Two bosons and an impurity in a one-dimensional trap

Two identical bosons A of mass 3 and an atom B of mass 4 move on a continuous line, each in a harmonic trap with ħ = ω = 1. Pairs repel by gδ(x − x′), with g(AA) = 3 and g(AB) = 2. E is the lowest level of even parity of the internal motion, without the centre of mass's ½.

Bounds are rounded outwards (lower ones down, upper ones up). Gaps come from the printed numbers.

In mass-scaled coordinates this is a plane oscillator, where a pair of reduced mass μ makes a δ line of strength γ = g√μ: 3√(3/2) = 3.6742 for AA and 2√(12/7) = 2.6186 for AB. Each ordering fills a wedge of angle φ, with cos²φ = (3/2) × (12/7)/3² = 2/7 (57.688°) for AAB and cos²φ = (12/7) × (12/7)/4² = 9/49 (64.623°) for ABA. Free levels are 1, 3, 3, 5, 5, 5, 7, 7, …, and hard cores on all three pairs give 1 + 180°/64.623° in ABA, so 1 ≤ E ≤ 3.786.

In the free state with (0, 0) quanta along and across AA, √π V = 3.6742 + 2 × 2.6186 ≈ 8.911, so first order estimates 1 + 8.911/√π = 6.027, beyond even the hard-core value.

Weinstein weakens each line by letting it act on only n Hermite modes. With G their free resolvent, each negative eigenvalue of 1/γ + G(ε) is a level lifted above ε. Take ε = 2.32 and the mode exp(−x²/2), which leaves 1.82 for the motion across. On one line G = Γ(−0.66)/2Γ(−0.16) = 0.283454. Between lines √π G = Σⱼ C(2j, j) 4⁻ʲ cos²ʲφ/(2j + 1 − ε):
AA and AB: −1/1.32 + (1/7)/0.68 + (3/98)/2.68 + (5/686)/4.68 + (5/2744)/6.68 + …, so the whole series gives G = −0.301373
AB and the other AB: −1/1.32 + (9/98)/0.68 + (243/19208)/2.68 + 0.00194/4.68 + 0.000311/6.68 + …, so G = −0.348293.
On AA and the normalized sum of the AB modes (whose coupling to AA gains √2), 1/γ + G = [[0.272166 + 0.283454, −0.426206], [−0.426206, 0.381881 + 0.283454 − 0.348293]], with eigenvalues −0.0063 and 0.879. Of one free level under 2.32, none can stay, so E ≥ 2.32. At 2.37, [[0.607, −0.391], [−0.391, 0.390]] lifts zero of one, too few.

Rayleigh–Ritz with polynomials in each wedge's polar coordinates gives upper bounds. Gaps are relative to the shift from 1, about 1.94.
n | trial functions | lower | upper | gap | time
1 | 6 | 2.32 | 3.14 | 42% | 50 ms
2 | 15 | 2.899 | 2.946 | 2.4% | 50 ms
4 | 45 | 2.9387 | 2.9447 | 0.31% | 50 ms
8 | 91 | 2.9433 | 2.9447 | 0.072% | 70 ms
16 | 191 | 2.94432 | 2.94469 | 0.019% | 0.13 s
32 | 305 | 2.94457 | 2.94469 | 0.0062% | 0.33 s
So 2.94457 ≤ E ≤ 2.94469. Eight modes give 2.188 without AA (whose trial ⟨V⟩ is 0.159) and 1.735 without AB (whose trial ⟨V⟩ is 0.541).

The same methods enclose the other low levels of this symmetry.
level | free | bounds (lower at n = 8) | all cores hard
second | 3 | [3.702951, 3.702974] | 1 + 180°/57.688° ≈ 4.120 in AAB
third | 3 | [4.7957, 4.8006] | 3 + 180°/64.623° ≈ 5.785 in ABA
fourth | 5 | [5.657764, 5.657829] | 3 + 180°/57.688° ≈ 6.120 in AAB
fifth | 5 | [6.258250, 6.258253] | 1 + 360°/57.688° ≈ 7.240 in AAB
sixth | 5 | [6.676, 6.688] | 5 + 180°/64.623° ≈ 7.785 in ABA

Scaling all couplings:
g(AA), g(AB) | lower at n = 16 | upper
0.3, 0.2 | 1.438316 | 1.438351
1.5, 1 | 2.41899 | 2.41941
6, 4 | 3.35050 | 3.35067
30, 20 | 3.7130631 | 3.7130725